Magnetization steps of spins 1 on a 16-site fragment of the square lattice

All 16 sites have spin s = 1. H = Σ J Sᵢ·Sⱼ over 20 bonds:
J = 1 on 1–2, 1–5, 2–6, 3–4, 3–7, 4–5, 4–8, 5–6, 6–9, 7–8, 8–11, 9–10, 9–13, 10–14, 11–12, 11–15, 12–13, 12–16, 13–14, 15–16
Bound the lowest energy E(S) of each total spin. With M the total Sᶻ, which M are provably the ground state's in H − hM?

Bounds on E(S) are rounded outwards (lower ones down, upper ones up), and the largest ε is rounded up. Gaps, steps and percentages come from the printed numbers.

The polarized state has E(16) = 20×1 = 20. A magnon Σ uᵢS⁻ᵢ lowers this by ε if εuᵢ = Σⱼ J sⱼ(uᵢ − uⱼ). Here Σⱼ J sⱼ is 2 on {1,2,3,7,10,14,15,16} and 3 on {4,5,6,8,9,11,12,13}, which leads to ε(ε − 2)⁴(ε − 4)(ε² − 4ε + 2)(ε² − 8ε + 14)(ε³ − 8ε² + 16ε − 4)² = 0. The largest ε is the top root of ε² − 8ε + 14, just under 5.4143. With each spin split into 2s spins 1/2, magnons are bosons whose hard cores and SᶻSᶻ repulsion (J > 0) only raise the energy, so E(16 − k) ≥ 20 − 5.4143k, and ε is the saturation field.

For S = 3, split H − M into solvable pieces and their symmetry images, whose minima add up to a lower bound. S(A) sums the spins on the sites A, and a ⊗ b → c gives the sizes of two spins and of their sum. M′ is a piece's own M:
  (1/3) S₁·S₂ − (1/3)M′ is least at 1 ⊗ 1 → 0: (1/3)×(−2) − (1/3)×0 = −2/3; likewise S₃·S₇, S₁₀·S₁₄ and S₁₅·S₁₆
  (1/3) S₄·S₅ − (1/3)M′ is least at 1 ⊗ 1 → 0: (1/3)×(−2) − (1/3)×0 = −2/3; likewise S₆·S₉, S₈·S₁₁ and S₁₂·S₁₃
  (1/6) S₄·S(3,5) is least at 1 ⊗ 2 → 1: (1/6)×(−3) = −1/2 [8 images]
  (1/6) S₄·S(3,5,8) is least at 1 ⊗ 3 → 2: (1/6)×(−4) = −2/3 [8 images]
  (2/3) S(1,6)·S(2,5) − (2/3)M′ is least at 2 ⊗ 2 → 0: (2/3)×(−6) − (2/3)×0 = −4; likewise S(3,8)·S(4,7), S(9,14)·S(10,13) and S(11,16)·S(12,15)
Bonds in several pieces get their full J: 2/3 + 1/3 = 1 on 1–2; 2/3 + 2×1/6 = 1 on 1–5, 4–8; 1/3 + 4×1/6 = 1 on 4–5 (and bonds equivalent by symmetry). The pieces' fields total 2/3 + 1/3 = 1 on every site. The sum is −4×2/3 − 4×2/3 − 8×1/2 − 8×2/3 − 4×4 = −92/3, so at M = S, E(S) ≥ −92/3 + S.

A moment bound minimizes ⟨H⟩ requiring only ⟨O†O⟩ ≥ 0 for spin polynomials O of a given degree (at degree 3, scalars and vectors on connected sites), and that S² acts as S(S+1) in the moments used. From degree 2 it also uses two facts about a sector's lowest state: ⟨[H, Sᵢ·Sⱼ×Sₖ]⟩ = 0, and ⟨[O, [H, O]]⟩ ≥ 0 for O = Σ c Sᵢ·Sⱼ. At S = 3 the sizes are 20 (<0.1 s), 986 (4 s) and 2163 (11 s) moments. Certified bounds on E(S), with the pieces retuned for each S:
S | multiplets | magnons ≥ | pieces ≥ | degree 1 ≥ | degree 2 ≥ | degree 3 ≥ | trial ≤
15 | 15 | 14.585 | 14.000 | −4.032 | 14.289 | 14.581 | 14.586
14 | 120 | 9.171 | 8.000 | −8.653 | 9.014 | 9.350 | 9.425
13 | 664 | 3.757 | 2.000 | −12.930 | 4.162 | 4.527 | 4.655
12 | 2820 | −1.658 | −4.000 | −16.871 | −0.284 | 0.110 | 0.277
11 | 9708 | −7.072 | −8.000 | −20.485 | −4.341 | −3.931 | −3.731
10 | 28,000 | −12.486 | −12.000 | −23.778 | −8.029 | −7.614 | −7.390
9 | 69,120 | −17.901 | −15.334 | −26.757 | −11.364 | −10.953 | −10.712
8 | 148,122 | −23.315 | −18.667 | −29.426 | −14.361 | −13.962 | −13.705
7 | 278,070 | −28.729 | −20.834 | −31.789 | −17.031 | −16.650 | −16.381
6 | 459,576 | −34.143 | −23.000 | −33.851 | −19.380 | −19.022 | −18.750
5 | 669,240 | −39.558 | −25.000 | −35.613 | −21.409 | −21.082 | −20.813
4 | 854,880 | −44.972 | −26.667 | −37.078 | −23.118 | −22.828 | −22.568
3 | 945,504 | −50.386 | −27.667 | −38.249 | −24.499 | −24.254 | −24.014
2 | 877,320 | −55.801 | −28.000 | −39.125 | −25.541 | −25.345 | −25.148
1 | 625,992 | −61.215 | −28.000 | −39.709 | −26.225 | −26.074 | −25.947
0 | 227,475 | −66.629 | −28.000 | −40.001 | −26.555 | −26.415 | −26.351

Relative to the spectrum's width, about 20 + 26.351 = 46.351, the worst gaps to the trial energies are 87% for magnons (at S = 0), 11% for pieces (at S = 8), 40% for degree 1 (at S = 15), 1.4% for degree 2 (at S = 8) and 0.59% for degree 3 (at S = 6).

M = S is lowest wherever its trial energy − hS is below the lower bound − hS′ of every other spin S′. That proves these steps below saturation:
  M = 0 between h = 0 and −26.074 + 26.351 = 0.277
  M = 1 between h = −25.947 + 26.415 = 0.468 and −25.345 + 25.947 = 0.602
  M = 12 between h = 0.277 + 3.931 = 4.208 and 4.527 − 0.277 = 4.25
  M = 13 between h = 4.655 − 0.11 = 4.545 and 9.35 − 4.655 = 4.695
  M = 14 between h = 9.425 − 4.527 = 4.898 and 14.585 − 9.425 = 5.16
  M = 15 between h = 14.586 − 9.35 = 5.236 and 20 − 14.586 = 5.414
The widest of these, at M = 0, spans 5.1% of the saturation field. The table leaves M = 2, 3, 4, 5, 6, 7, 8, 9, 10 and 11 undecided. The graph is bipartite, so Lieb–Mattis gives S = 0 at h = 0 without any numerics.